Model of an ion on its second red and first blue sidebands with a Kerr term: lowest level of a sector

A doublet (σz = ±1, σ₊ = σ₋† = |↑⟩⟨↓|) couples to an untruncated oscillator a. In units of a's quantum,
H = a†a + 2.5σz + 0.25a†²a² + 0.1(a²σ₊ + a†²σ₋) + 0.4(a†σ₊ + aσ₋).
Enclose the lowest energy E among the states that H connects to |0,↓⟩ (no quanta).

Bounds are rounded outwards (lower ones down, upper ones up). Gaps, misses and percentage errors come from the printed numbers.

a²σ₊ annihilates |0,↓⟩, and a†σ₊ and a†²σ₋ alternately generate |0,↓⟩, |1,↑⟩, |3,↓⟩, |4,↑⟩, |6,↓⟩, …. In this chain d(n) = ⟨n|H|n⟩ and β(n) = ⟨n−1|H|n⟩², counting sites from 0.
|3j,↓⟩: d(2j) = 3j − 2.5 + 0.25(3j)(3j−1) = 2.25j² + 2.25j − 2.5, β(2j) = 0.01(3j)(3j−1).
|3j+1,↑⟩: d(2j+1) = (3j+1) + 2.5 + 0.25(3j+1)(3j) = 2.25j² + 3.75j + 3.5, β(2j+1) = 0.16(3j+1).
Thus d = −2.5, 3.5, 2, 9.5, 11, 20, 24.5, 35, … and β = 0, 0.16, 0.06, 0.64, 0.3, 1.12, 0.72, 1.6, ….

For any weight q > 0, a link can lower the energy by at most qψ(n)² + (β/q)ψ(n−1)², by a completed square. So H ≥ diag R, with R(n) = d(n) − q(n) − β(n+1)/q(n+1) and q(0) = 0. The weights q(2j) = 3j and q(2j+1) = 2.5(3j+1) give
R(2j) = 2.25j² + 2.25j − 2.5 − 3j − 0.064 = 2.25j² − 0.75j − 2.564,
R(2j+1) = 2.25j² + 3.75j + 3.5 − 2.5(3j+1) − 0.01(3j+2) = 2.25j² − 3.78j + 0.98.
So R = −2.564, 0.98, −1.064, −0.55, 4.936, … and E ≥ R(0) = −2.564.

Now keep sites 0 to 3 exact. For the tail, q(2j) = 1.25(3j) and q(2j+1) = 2.5(3j+1) give
R(2j) = 2.25j² + 2.25j − 2.5 − 1.25(3j) − 0.064 = 2.25j² − 1.5j − 2.564,
R(2j+1) = 2.25j² + 3.75j + 3.5 − 2.5(3j+1) − 0.008(3j+2) = 2.25j² − 3.774j + 0.984.
Beyond site 3, R(n) ≥ R(5) = 2.436 ≥ x = −2.5268, so there the pivots of H − x, eliminated inwards by p(n) = d(n) − x − β(n+1)/p(n+1), are at least q(n). From q(4) = 7.5, rounding down:
p(3): 12.0268 − 0.3/7.5 → 11.9868
p(2): 4.5268 − 0.64/11.9868 → 4.4734
p(1): 6.0268 − 0.06/4.4734 → 6.0133
p(0): 0.0268 − 0.16/6.0133 → 0.0001
All are positive, so E ≥ −2.5268. The state ψ = (200, −13, 1) has Σψ² = 40170 and Σdψ² = −100000 + 591.5 + 2 = −99406.5, and the links subtract 2(2600√0.16 + 13√0.06) ≥ 2086.3, so ⟨H⟩ ≤ (−99406.5 − 2086.3)/40170 ≤ −2.5265.

The coupling lowers the level by S = d(0) − E ≈ 0.0266. Each row is a separate certificate, whose pivots keep more digits than the worked ones.
last site kept | lower (pivots) | upper (chain cut there) | gap/S | time
1 | −2.526620 | −2.526549 | 0.0027 | 4 ms
2 | −2.52660830 | −2.52660745 | 3.2e-5 | 4 ms
3 | −2.5266081510 | −2.5266081486 | 9.0e-8 | 3 ms

The bound −2.564 misses by 141% of S, of which 42% is ⟨R⟩ − R(0) and 58% the dropped squares. Uncertified, ⟨a†a⟩ ≈ 0.00445 and ⟨σz⟩ ≈ −0.991.

Second-order perturbation theory about site 0 gives −2.5 − 0.16/6 ≈ −2.5266667, which is too low by 0.22% of S. Fourth order adds (0.16/6²)(0.16/6 − 0.06/4.5) ≈ 0.0000593, and the sum, −2.5266074, is too high by 0.0028% of S.

With the couplings scaled by λ, new round weights, and the miss and S taken from each row's upper bound:
λ | bound from the least R | E | its miss/S
0.25 | −2.50400 | [−2.50167, −2.50166] | 141%
0.5 | −2.51600 | [−2.50667, −2.50666] | 140%
1.5 | −2.6200 | [−2.5598, −2.5597] | 101%
2 | −2.756 | [−2.606, −2.605] | 144%
3 | −2.980 | [−2.736, −2.735] | 104%